Weighted Anderson clusters for the spin-(2, ½) Heisenberg bond-alternating chain

Each cell n ∈ ℤ has spins aₙ and bₙ of lengths 2 and ½ (ħ = 1), and

H = Σₙ [aₙ·bₙ + 0.25 bₙ·aₙ₊₁].

Bound the ground-state energy per cell, e, by sharing each coupling among its copies in a finite cluster, equally and then optimally.

Gaps and percentage ranges come from the printed, rounded bounds, and the ranges are rounded outwards (lower ends down, upper ends up).

If the translates of K add up to H, then e is at least K's lowest level. All bounds are verified and rounded outwards. On the consecutive sites a₁, b₁, a₂, equal shares give

K = a₁·b₁ + (1/4) b₁·a₂.

For total spin 7/2, with a₁ + b₁ of length 3/2 or 5/2, the matrix is [[−33/20, 3/10], [3/10, 41/40]]. The sectors of K begin at −(5 + √241)/16 ≈ −1.283 for total spin ½ (2 multiplets), −1.375 for 3/2 (2), −(5 + 3√41)/16 ≈ −1.513 for 5/2 (2), −(5 + √481)/16 ≈ −1.6832 for 7/2 (2) and 1.25 for 9/2 (1). So e ≥ −1.684.

On the consecutive sites a₁, b₁, a₂, b₂ (written a₁…b₂), equal shares give

K = (1/2) (a₁·b₁ + a₂·b₂) + (1/4) b₁·a₂.

For total spin 3, with a₁ + b₁ and a₁ + b₁ + a₂ of lengths (3/2, 5/2), (5/2, 5/2), (3/2, 7/2) or (5/2, 7/2), the matrix is [[−93/280, 3/10, √6/7, 0], [3/10, 79/140, 0, 3√6/14], [√6/7, 0, −54/35, 3/10], [0, 3√6/14, 3/10, 17/280]]. The lowest sectors of K begin at −(5 + √241)/16 ≈ −1.283 for total spin 0 (2 multiplets), −1.381 for 1 (4), −1.529 for 2 (4) and −1.6973 for 3 (4). The lowest is a root of 256λ⁴ + 320λ³ − 308λ² − 207λ − 24. So e ≥ −1.698.

The lowest multiplet has ⟨a₁·b₁⟩ = −1.40 and ⟨a₂·b₂⟩ = −1.50. To first order, moving part of a positive coupling to a copy with a higher mean raises the level. Optimizing and rounding gives

K = 0.9 a₁·b₁ + 0.1 a₂·b₂ + 0.25 b₁·a₂.

For total spin 3, with a₁ + b₁ and a₁ + b₁ + a₂ of lengths (3/2, 5/2), (5/2, 5/2), (3/2, 7/2) or (5/2, 7/2), the matrix is [[−349/280, 3/10, √6/35, 0], [3/10, 111/140, 0, 3√6/70], [√6/35, 0, −57/35, 3/10], [0, 3√6/70, 3/10, 233/280]]. The lowest sectors of K begin at −1.363 for total spin 1, −1.502 for 2, −1.6775 for 3 and −1.437 for 4. So e ≥ −1.6775.

Matrix-product states of bond dimension χ give e ≤ −1.6714 (χ = 2) and −1.6719 (χ = 4 to 48). For 8 of the 13 clusters tried, picked by their results, the table has the lower bound with equal shares, that level's total spin, and the bound with optimized shares. A gap is the distance to −1.6719 as a fraction of |e| ≈ 1.6719.

cluster | spins | states | equal shares | total spin | gap | optimized | gap | time
a₁b₁a₂ | 3 | 50 | −1.684 | 7/2 | 0.72% | −1.684 | 0.72% | 0.01 s
a₁…b₂ | 4 | 100 | −1.698 | 3 | 1.6% | −1.6775 | 0.33% | 0.02 s
a₁…a₃ | 5 | 500 | −1.6778 | 5 | 0.35% | −1.6756 | 0.22% | 0.05 s
a₁…b₃ | 6 | 1000 | −1.686 | 9/2 | 0.84% | −1.6741 | 0.13% | 0.1 s
a₁…a₄ | 7 | 5000 | −1.6759 | 13/2 | 0.24% | −1.6737 | 0.11% | 0.2 s
a₁…b₄ | 8 | 10000 | −1.6815 | 6 | 0.57% | −1.6732 | 0.078% | 1 s
b₁…a₅ | 8 | 10000 | −1.716 | 6 | 2.6% | −1.6737 | 0.11% | 0.9 s
b₁…b₅ | 9 | 20000 | −1.718 | 11/2 | 2.8% | −1.6732 | 0.078% | 6 s

So −1.6732 ≤ e ≤ −1.6719. The lower bound comes from the row a₁…b₄, by a separate certificate that is not printed. Optimized, a₁…a₃ already beats the −1.6759 of seven spins with equal shares. The cluster b₁…a₅, which cuts a₁·b₁ on the left and a₅·b₅ on the right, leaves an optimized gap of 0.0018, which is 1.4 times the 0.0013 of a₁…b₄, which cuts b₀·a₁ on the left and b₄·a₅ on the right. On a₁…b₃ optimizing gains 0.0119. With the rest kept equal, reweighting aₙ·bₙ alone recovers 97% of the unrounded gain; bₙ·aₙ₊₁ alone, under 0.1% (separate gains need not add up).

On a₁…b₄, the rounded shares below, listed from left to right, prove e ≥ −1.6733. This cluster's −1.6732 in the table above uses the shares before rounding. At the optimum, some state of the lowest level gives all copies of a term one mean. The means are uncertified.

term | copies' means at equal shares | new shares | common mean at the optimum | trial state
aₙ·bₙ | −1.45, −1.45, −1.44, −1.50 | 0.41, 0.42, 0.16, 0.01 | −1.466 | −1.467
bₙ·aₙ₊₁ | −0.88, −0.89, −0.89 | 0.11, 0.11, 0.03 | −0.828 | −0.821

The classical energy is −1.25, so fluctuations deepen it by 33.7 to 33.9%. Linear spin-wave theory gives −1.6482, above [−1.6732, −1.6719].

With coupling J on bₙ·aₙ₊₁, the cluster a₁…b₂ has these rounded best shares. The upper bounds use χ ≤ 16.

J | equal-share bound | shares of aₙ·bₙ | e ≥ | e ≤
0.125 | −1.5845 | 0.875, 0.125 | −1.5789 | −1.5772
0.375 | −1.831 | 0.9, 0.1 | −1.792 | −1.781
0.5 | −1.979 | 1, 0 | −1.922 | −1.903
0.75 | −2.301 | 1, 0 | −2.198 | −2.175